Chiral Rabi model with a Stark term and a Kerr term: which of two sectors lies lower

A doublet (σz = ±1, σ₊ = σ₋† = |↑⟩⟨↓|) couples to untruncated oscillators a and b. In units of a's quantum,
H = a†a + 0.75b†b + 1.5σz − 0.1σz a†a + 0.1a†²a² + 1.5(aσ₊ + a†σ₋) + 1.5(b†σ₊ + bσ₋).
E₁ is the lowest energy among the states that H connects to |0,0,↓⟩ (no quanta in a, none in b), and E₂ the same for |0,0,↑⟩. Enclose E₂ − E₁.

Bounds are rounded outwards (lower ones down, upper ones up), and pivots are rounded down. Gaps come from the printed numbers.

First sector. aσ₊ annihilates |0,0,↓⟩, and b†σ₊ and a†σ₋ alternately generate |0,0,↓⟩, |0,1,↑⟩, |1,1,↓⟩, |1,2,↑⟩, |2,2,↓⟩, …. In this chain d(n) = ⟨n|H|n⟩ and β(n) = ⟨n−1|H|n⟩², counting sites from 0.
|j,j,↓⟩: d(2j) = j + 0.75j − 1.5 + 0.1j + 0.1j(j−1) = 0.1j² + 1.75j − 1.5, β(2j) = 2.25j.
|j,j+1,↑⟩: d(2j+1) = j + 0.75(j+1) + 1.5 − 0.1j + 0.1j(j−1) = 0.1j² + 1.55j + 2.25, β(2j+1) = 2.25(j+1).
Thus d = −1.5, 2.25, 0.35, 3.9, 2.4, 5.75, 4.65, 7.8, … and β = 0, 2.25, 2.25, 4.5, 4.5, 6.75, 6.75, 9, ….

Second sector. bσ₋ annihilates |0,0,↑⟩, and a†σ₋ and b†σ₊ alternately generate |0,0,↑⟩, |1,0,↓⟩, |1,1,↑⟩, |2,1,↓⟩, |2,2,↑⟩, ….
|j,j,↑⟩: d(2j) = j + 0.75j + 1.5 − 0.1j + 0.1j(j−1) = 0.1j² + 1.55j + 1.5, β(2j) = 2.25j.
|j+1,j,↓⟩: d(2j+1) = (j+1) + 0.75j − 1.5 + 0.1(j+1) + 0.1j(j+1) = 0.1j² + 1.95j − 0.4, β(2j+1) = 2.25(j+1).
Thus d = 1.5, −0.4, 3.15, 1.65, 5, 3.9, 7.05, 6.35, … and β = 0, 2.25, 2.25, 4.5, 4.5, 6.75, 6.75, 9, ….

In the first sector, ψ = (50, −24, 22, −9, 5, −2) has Σψ² = 3670 and Σdψ² = −3750 + 1296 + 169.4 + 315.9 + 60 + 23 = −1885.7, and the links subtract 2(1200√2.25 + 528√2.25 + 198√4.5 + 45√4.5 + 10√6.75) ≥ 6266.9, so ⟨H⟩ ≤ (−1885.7 − 6266.9)/3670 ≤ −2.221. For any weight q > 0, a link can lower the energy by at most qψ(n)² + (β/q)ψ(n−1)², by a completed square. So H ≥ diag R, with R(n) = d(n) − q(n) − β(n+1)/q(n+1) and q(0) = 0. In the second sector, q(2j) = 2j and q(2j+1) = 1.5(j+1) give
R(2j) = 0.1j² + 1.55j + 1.5 − 2j − 1.5 = 0.1j² − 0.45j,
R(2j+1) = 0.1j² + 1.95j − 0.4 − 1.5(j+1) − 1.125 = 0.1j² + 0.45j − 3.025.
Beyond site 5, R(n) ≥ R(7) = −0.775 ≥ x = −1.789, so there the pivots of H − x, eliminated inwards by p(n) = d(n) − x − β(n+1)/p(n+1), are at least q(n). From q(6) = 6, rounding down:
p(5): 5.689 − 6.75/6 → 4.564
p(4): 6.789 − 6.75/4.564 → 5.31
p(3): 3.439 − 4.5/5.31 → 2.591
p(2): 4.939 − 4.5/2.591 → 3.202
p(1): 1.389 − 2.25/3.202 → 0.686
p(0): 3.289 − 2.25/0.686 → 0.009
All are positive, so E₂ ≥ −1.789 > −2.221 ≥ E₁.

Conversely, for E₂, ψ = (23, −50, 23, −19, 7, −3) has Σψ² = 3977 and Σdψ² = 793.5 − 1000 + 1666.35 + 595.65 + 245 + 35.1 = 2335.6, and the links subtract 2(1150√2.25 + 1150√2.25 + 437√4.5 + 133√4.5 + 21√6.75) ≥ 9427.4, so ⟨H⟩ ≤ (2335.6 − 9427.4)/3977 ≤ −1.783. For E₁, q(2j) = 1.5j and q(2j+1) = 1.5(j+1) give
R(2j) = 0.1j² + 1.75j − 1.5 − 1.5j − 1.5 = 0.1j² + 0.25j − 3,
R(2j+1) = 0.1j² + 1.55j + 2.25 − 1.5(j+1) − 1.5 = 0.1j² + 0.05j − 0.75.
Beyond site 5, R(n) ≥ R(6) = −1.35 ≥ x = −2.225, and from q(6) = 4.5:
p(5): 7.975 − 6.75/4.5 → 6.475
p(4): 4.625 − 6.75/6.475 → 3.582
p(3): 6.125 − 4.5/3.582 → 4.868
p(2): 2.575 − 4.5/4.868 → 1.65
p(1): 4.475 − 2.25/1.65 → 3.111
p(0): 0.725 − 2.25/3.111 → 0.001
Hence 0.432 ≤ E₂ − E₁ ≤ −1.783 + 2.225 = 0.442.

With more digits, and the two gaps' sum relative to the splitting of about 0.437:
last site kept | E₁ | E₂ | both gaps/splitting | decided | time
1 | [−2.65, −2.02] | [−2.48, −1.22] | 4.3 | no | 7 ms
2 | [−2.34, −2.14] | [−2.48, −1.59] | 2.5 | no | 6 ms
4 | [−2.229, −2.217] | [−1.788, −1.771] | 0.066 | yes | 7 ms
6 | [−2.22333, −2.22299] | [−1.78663, −1.78599] | 0.0022 | yes | 7 ms
8 | [−2.2231975, −2.2231925] | [−1.786496, −1.786485] | 3.7e-5 | yes | 8 ms
So 0.436696 ≤ E₂ − E₁ ≤ 0.436713 from the last row, against 1.1 without the coupling. The last row's upper states have ⟨a†a⟩ ≈ 0.174, ⟨b†b⟩ ≈ 0.358 and ⟨σz⟩ ≈ −0.633, against ⟨a†a⟩ ≈ 0.985, ⟨b†b⟩ ≈ 0.266 and ⟨σz⟩ ≈ −0.438 (uncertified).

With the couplings scaled by λ:
λ | E₂ − E₁
0.25 | [1.02, 1.03]
0.5 | [0.849, 0.850]
0.75 | [0.633, 0.634]
1 | [0.436, 0.437]
1.25 | [0.309, 0.310]
1.5 | [0.262, 0.263]
2 | [0.286, 0.287]